Testing second-order perturbation theory for a quartic single well

A particle on the line has H = −d²/dx² + V with V = x⁴ + x³/5 + 4x² − 2x/5 (ħ²/2m = 1). E₀ is its lowest energy. Let C be the energy through second order in P = x⁴ + x³/5 − 2x/5. First order is too high and the second-order term is negative, which suggests E₀ ≥ C. Prove or refute this.

Bounds are rounded outwards (lower ones down, upper ones up), energy variances are rounded up, and in the proof C is rounded towards E₀. Gaps and percentages come from the rounded numbers as printed.

Without P the state is φ = e^(−x²), at energy 2. Averaging over the normalized φ², x is Gaussian with mean 0 and variance 1/4, so ⟨x⟩ = 0, ⟨x²⟩ = 1/4, ⟨x³⟩ = 0, ⟨x⁴⟩ = 3/16, ⟨x⁵⟩ = 0, ⟨x⁶⟩ = 15/64, ⟨x⁷⟩ = 0 and ⟨x⁸⟩ = 105/256. Then the first order is ⟨x⁴ + x³/5 − 2x/5⟩ = 3/16. The correction gφ solves −g″ + 4xg′ = −x⁴ − x³/5 + 2x/5 + 3/16, and matching powers gives g = −x⁴/16 − x³/60 − 3x²/32 + 3x/40. The second order is
  ⟨g(P − 3/16)⟩ = ⟨−x⁸/16 − 7x⁷/240 − 233x⁶/2400 + 13x⁵/160 + 641x⁴/19200 + 13x³/320 − 159x²/12800 − 9x/640⟩ = −105/4096 − 233/10240 + 641/102400 − 159/51200 = −579/12800
so C = 2 + 3/16 − 579/12800 = 27421/12800 < 2.1423.

Let E₁ be the next level. The harmonic potential V₀ = 49x²/9 has levels eₙ = (7/3)(2n + 1). Since
  V − V₀ + 4/5 = x⁴ + x³/5 − 13x²/9 − 2x/5 + 4/5 = (x² + x/10 − 4/5)² + (9/100)(x − 4/3)² + x²/18 ≥ 0
min–max gives E₁ ≥ 7 − 4/5 = 31/5. If E₁ ≥ ρ, then (H − E₀)(H − ρ) ≥ 0, so a state of mean energy η < ρ and variance σ² gives Temple's bounds η − σ²/(ρ − η) ≤ E₀ ≤ η.

For ψ = φ = e^(−7x²/6), (H − 2)ψ = (x⁴ + x³/5 − 13x²/9 − 2x/5 + 1/3)φ. Averaging over the normalized φ², x is Gaussian with mean 0 and variance 3/14, so ⟨x⟩ = 0, ⟨x²⟩ = 3/14, ⟨x³⟩ = 0, ⟨x⁴⟩ = 27/196, ⟨x⁵⟩ = 0, ⟨x⁶⟩ = 405/2744, ⟨x⁷⟩ = 0 and ⟨x⁸⟩ = 1215/5488. Then
  (ψ, (H − 2)ψ) = ⟨x⁴ + x³/5 − 13x²/9 − 2x/5 + 1/3⟩ = 27/196 − 13/42 + 1/3 = 95/588
  ‖(H − 2)ψ‖² = ⟨x⁸ + 2x⁷/5 − 641x⁶/225 − 62x⁵/45 + 5251x⁴/2025 + 58x³/45 − 542x²/675 − 4x/15 + 1/9⟩ = 1215/5488 − 5769/13720 + 5251/14700 − 271/1575 + 1/9 = 7999/82320
so η = 2 + 95/588 = 1271/588 and σ² = 7999/82320 − (95/588)² < 0.0711. Thus E₀ ≥ 1271/588 − 0.0711/(31/5 − 1271/588) > 2.1439. That exceeds C, so the claim is true here.

So 2.1439 ≤ E₀ ≤ 2.1616, a gap of 0.82% of the zero-point energy (2.17). Numerically (uncertified) E₀ ≈ 2.15508. On the same scale the lower bound misses it by 0.52%, and the upper by 0.30%. C ≈ 2.14227 lies below the numerical E₀ by 0.59% of that scale.